A rational local energy for a three-term power-law potential in three dimensions

(a) A particle in three dimensions has H = −∇² + V with V = r²/2 + 9r − 10/r (ħ²/2m = 1). E₀ is its lowest energy. Bound E₀ by Barta's inequality, with a polynomial factor in the positive function, and by a trial state.
(b) As in (a), with V = 4r² + 9r − 10/r.
(c) As in (a), with V = 9r² + 9r − 10/r.

Bounds are rounded outwards (lower ones down, upper ones up). Gaps and percentages come from the rounded numbers as printed.

(a) The ground state has no node, so work among radial states. Here ∇²ψ = ψ″ + 2ψ′/r, with weight r².

If ψ > 0 and U = Hψ/ψ, the energy of any gψ is ∫ψ²(g′² + Ug²) with the same weight, so E₀ ≥ inf U.

Take ψ = φ = e^(−21r/4). Then
  ψ′/φ = −21/4
  ∇²ψ/φ = 441/16 − 21/(2r)
  U = r²/2 + 9r − 441/16 + 1/(2r)
  r(U + 187/8) = r³/2 + 9r² − 67r/16 + 1/2 = (4489/512)(r − 16/67)² + r³/2 + 119r²/512 ≥ 0
so E₀ ≥ −187/8 = −23.375.

Take ψ = (1 + r)φ with φ = e^(−6r). Then
  ψ′/φ = −6r − 5
  ∇²ψ/φ = 36r + 12 − 10/r
  U = (r³/2 + 19r²/2 − 27r − 22)/(1 + r)
  (r + 1)(U + 338/15) = r³/2 + 19r²/2 − 67r/15 + 8/15 = (4489/480)(r − 16/67)² + r³/2 + 71r²/480 ≥ 0
so E₀ ≥ −338/15 > −22.5334.

Upper bound, from the last function. Averaging over the normalized φ², ⟨rⁿ⁺¹⟩/⟨rⁿ⟩ = (n + 3)/12, so ⟨1/r⟩ = 6, ⟨r⟩ = 1/4, ⟨r²⟩ = 1/12, ⟨r³⟩ = 5/144 and ⟨r⁴⟩ = 5/288. Then
  norm = ⟨r² + 2r + 1⟩ = 1/12 + 1/2 + 1 = 19/12
  kinetic = ⟨36r² + 60r + 25⟩ = 3 + 15 + 25 = 43
  potential = ⟨r⁴/2 + 10r³ + 37r²/2 − r − 20 − 10/r⟩ = 5/576 + 25/72 + 37/24 − 1/4 − 20 − 60 = −45131/576
and E₀ ≤ (43 − 45131/576)/(19/12) = −20363/912 < −22.3278.

So −22.5334 ≤ E₀ ≤ −22.3278, a gap of 0.74% of the kinetic energy (27.6). Numerically (uncertified) E₀ ≈ −22.33229. On the same scale the lower bounds −23.3750 and −22.5334 miss it by 3.8% and 0.73%, and the upper by 0.016%.

(b) Take ψ = φ = e^(−16r/3). Then
  ψ′/φ = −16/3
  ∇²ψ/φ = 256/9 − 32/(3r)
  U = 4r² + 9r − 256/9 + 2/(3r)
  r(U + 187/8) = 4r³ + 9r² − 365r/72 + 2/3 = (r − 1/4)²(4r + 32/3) + r²/3 + r/72 ≥ 0
so E₀ ≥ −187/8 = −23.375.

Take ψ = (1 + 7r/6)φ with φ = e^(−37r/6). Then
  ψ′/φ = −259r/36 − 5
  ∇²ψ/φ = 9583r/216 + 37/4 − 10/r
  U = (14r³/3 + 29r²/2 − 7639r/216 − 251/12)/(1 + 7r/6)
  (7r + 6)(U + 67/3) = 28r³ + 87r² − 2011r/36 + 17/2 = (r − 1/4)²(28r + 69) + 32(r − 13/36)² + 19/1296 ≥ 0
so E₀ ≥ −67/3 > −22.334.

Upper bound. The mean energy of any trial state is at least E₀. The state ψ = e^(−ar) has ⟨rⁿ⁺¹⟩/⟨rⁿ⟩ = (n + 3)/(2a), and kinetic energy a². So ⟨H⟩ = a² + 12/a² + 27/(2a) − 10a, which has a minimum near a = 5.32, and a = 16/3 gives E₀ ≤ 256/9 + 27/64 + 81/32 − 160/3 = −12635/576 < −21.935.

A more flexible state does better. Take ψ = (1 + 13r/8)φ with φ = e^(−13r/2), so that ψ′/φ = −169r/16 − 39/8. Averaging over the normalized φ², ⟨rⁿ⁺¹⟩/⟨rⁿ⟩ = (n + 3)/13, so ⟨1/r⟩ = 13/2, ⟨r⟩ = 3/13, ⟨r²⟩ = 12/169, ⟨r³⟩ = 60/2197 and ⟨r⁴⟩ = 360/28561. Then
  norm = ⟨169r²/64 + 13r/4 + 1⟩ = 3/16 + 3/4 + 1 = 31/16
  kinetic = ⟨28561r²/256 + 6591r/64 + 1521/64⟩ = 507/64 + 1521/64 + 1521/64 = 3549/64
  potential = ⟨169r⁴/16 + 2353r³/64 + 133r²/4 − 557r/32 − 65/2 − 10/r⟩ = 45/338 + 2715/2704 + 399/169 − 1671/416 − 65/2 − 65 = −530085/5408
and E₀ ≤ (3549/64 − 530085/5408)/(31/16) < −21.969.

So −22.334 ≤ E₀ ≤ −21.969, a gap of 1.3% of the kinetic energy (28.2). Numerically (uncertified) E₀ ≈ −21.9736. On the same scale the lower bounds −23.375 and −22.334 miss it by 5.0% and 1.3%, and the upper bounds −21.935 and −21.969 by 0.14% and 0.016%.

(c) Take ψ = φ = e^(−16r/3). Then
  ψ′/φ = −16/3
  ∇²ψ/φ = 256/9 − 32/(3r)
  U = 9r² + 9r − 256/9 + 2/(3r)
  r(U + 369/16) = 9r³ + 9r² − 775r/144 + 2/3 = (r − 1/4)²(9r + 430/63) + (841/126)(r − 11/58)² ≥ 0
so E₀ ≥ −369/16 > −23.07.

Take ψ = (1 + 5r/4)φ with φ = e^(−25r/4). Then
  ψ′/φ = −125r/16 − 5
  ∇²ψ/φ = 3125r/64 + 125/16 − 10/r
  U = (45r³/4 + 81r²/4 − 2549r/64 − 325/16)/(1 + 5r/4)
  (5r + 4)(U + 22) = 45r³ + 81r² − 789r/16 + 27/4 = (r − 1/4)²(45r + 1653/16) + (3/16)(r − 5/4)² ≥ 0
so E₀ ≥ −22.

Upper bound. The state ψ = e^(−ar) has ⟨rⁿ⁺¹⟩/⟨rⁿ⟩ = (n + 3)/(2a), and kinetic energy a². So ⟨H⟩ = a² + 27/a² + 27/(2a) − 10a, which has a minimum near a = 5.40, and a = 11/2 gives E₀ ≤ 121/4 + 108/121 + 27/11 − 55 = −10359/484 < −21.40.

So −22.00 ≤ E₀ ≤ −21.40, a gap of 2.1% of the kinetic energy (29.0). Numerically (uncertified) E₀ ≈ −21.481. On the same scale the lower bounds −23.07 and −22.00 miss it by 5.5% and 1.8%, and the upper by 0.28%.